Lower bounds from spin-reflection positivity for an acyclic C₁₂H₁₄ non-Kekulé diradical in the Hubbard model

The molecule is C₁₂H₁₄, with the SMILES [CH2]C=CC(C=CC=C)=CC([CH2])=C. Its 12 carbons, numbered in that order, have one π orbital each, and the 11 bonds are 1–2–…–8, 9–10–11, 4–9 and 10–12. The Hamiltonian is H = −t Σ hᵢⱼ + U Σ nᵢ↑nᵢ↓, where hᵢⱼ = Σσ (c†ᵢσ cⱼσ + h.c.) hops along a bond. Here t = 1 and U = 3, so energies are in units of t.

E(M) is the lowest energy of this finite lattice model with 12 π electrons and Sᶻ = M, that is, with total spin at least M. We certify these energies and the spin gap.

Bounds are rounded outwards (lower ones down, upper ones up), unless marked ≈. Differences and percentages come from the printed numbers, and errors marked < are rounded up.

Atoms 1, 3, 5, 7, 9, 11 and 12 form one sublattice, against five in the other, and we start from half the difference, M = 1. Exchange particles and holes for the down spins, with a sign on one sublattice. A state becomes a 792×792 matrix W, indexed by the occupations a of seven up electrons and b of seven down holes. H acts as L(W) = TW + WT + D∘W, where T is the spinless hopping, ∘ multiplies entries, and D(a, b) = 21 − 3a·b. The cross term is minus a Gram matrix.

Replacing a Hermitian W by |W| can't raise that term and changes no other, so some lowest state has W₀ ⪰ 0 (Lieb). If W ≻ 0 and L(W) ⪰ eW, then E(1) tr(W₀W) = tr(W₀L(W)) ≥ e tr(W₀W). This matrix form of Barta's bound needs only 792×792 factorizations for 627,264 amplitudes. The Hückel levels are ±2.124, ±1.677, ±1.524, ±1.072, ±0.455 and 0 (twice). W = 1 has L(W) = 2T, so the lowest seven give e ≈ 2×(−6.852) = −13.704. The best determinant found gives −6.46835 and a converged Lanczos vector −7.48318. Errors below are measured from the latter, as shares of the correlation energy between the two, 1.01483.

The matrix exp(−βT) is a projected spin-density-wave state, and multiplying its entries by exp(−gD), a Gutzwiller factor, keeps it positive. With tr W² = 1 and δ = 10⁻⁷ added to the diagonal, the largest e and the Rayleigh quotient bracket E(1) (a dash is below −100):

β | g = 0 | g = 0.05 | g = 0.1 | g = 0.2 | g = 0.3
0.3 | [−9.6, −5.0] | [−10.0, −4.5] | [−10.4, −4.1] | [−11.0, −3.2] | [−11.6, −2.5]
0.5 | [−10.6, −6.2] | [−8.7, −6.0] | [−9.1, −5.6] | [−9.9, −4.8] | [−10.6, −3.8]
0.7 | [−37, −6.55] | [−12.9, −6.63] | [−8.30, −6.51] | [−9.1, −5.8] | [−9.9, −4.9]
1.5 | [–, −6.0] | [−50, −6.66] | [−20, −7.05] | [−8.45, −7.17] | [−8.9, −6.57]
3 | [–, −5.5] | [−66, −6.3] | [−32, −6.86] | [−17.2, −7.26] | [−13.9, −6.89]
10 | [–, −5.3] | [–, −6.1] | [−61, −6.73] | [−42, −7.19] | [−37, −6.88]

The best lower bound here, at β = 0.7 and g = 0.1, errs by 80%, and the best upper bound, at β = 3 and g = 0.2, by 22%. The latter state's own lower bound is worse than that of W = 1. Lanczos vectors grown from W = 1 needn't be positive, so δ is tuned for their lower bounds.

steps | least eigenvalue of W | δ | E(1) ≥ | error | E(1) ≤ | error
4 | −0.03 | 0.1 | −10.12 | 260% | −6.065 | 140%
8 | −0.01 | 0.1 | −8.98 | 147% | −7.199 | 28%
12 | −0.01 | 0.1 | −10.91 | 338% | −7.399 | 8.3%
16 | −0.01 | 0.3 | −11.49 | 395% | −7.468 | 1.5%
24 | −8×10⁻⁴ | 0.01 | −10.08 | 256% | −7.48284 | 0.034%
32 | −3×10⁻⁵ | 3×10⁻⁴ | −8.71 | 121% | −7.48318 | <0.0010%

After 101 Lanczos steps, W's eigenvalues begin 0.799, 0.294, 0.233, 0.193 and 0.166, and five of the 792 are below 10⁻⁷. With δ = 10⁻¹⁰ it proves −7.48319 ≤ E(1) ≤ −7.48318, in 13 s. Other sectors go the same way.

M | size of W | free electrons | E(M) ≥ | E(M) ≤ | E(M) − E(M − 1)
0 | 924 | −13.704 | −7.4832 | −7.4831 | –
1 | 792 | −13.704 | −7.4832 | −7.4831 | [−0.0001, 0.0001]
2 | 495 | −12.794 | −7.0181 | −7.0180 | [0.4650, 0.4652]
3 | 220 | −10.650 | −5.7710 | −5.7709 | [1.2470, 1.2472]
4 | 66 | −7.602 | −4.1317 | −4.1316 | [1.6392, 1.6394]
5 | 12 | −4.248 | −2.2808 | −2.2807 | [1.8508, 1.8510]
6 | 1 | 0.000 | 0.0000 | 0.0000 | [2.2807, 2.2808]

So E(1) belongs to a triplet, no state lies more than 0.0001 below it, and the lowest state of higher spin is 0.4650 to 0.4652 above it, against 0.910 for free electrons.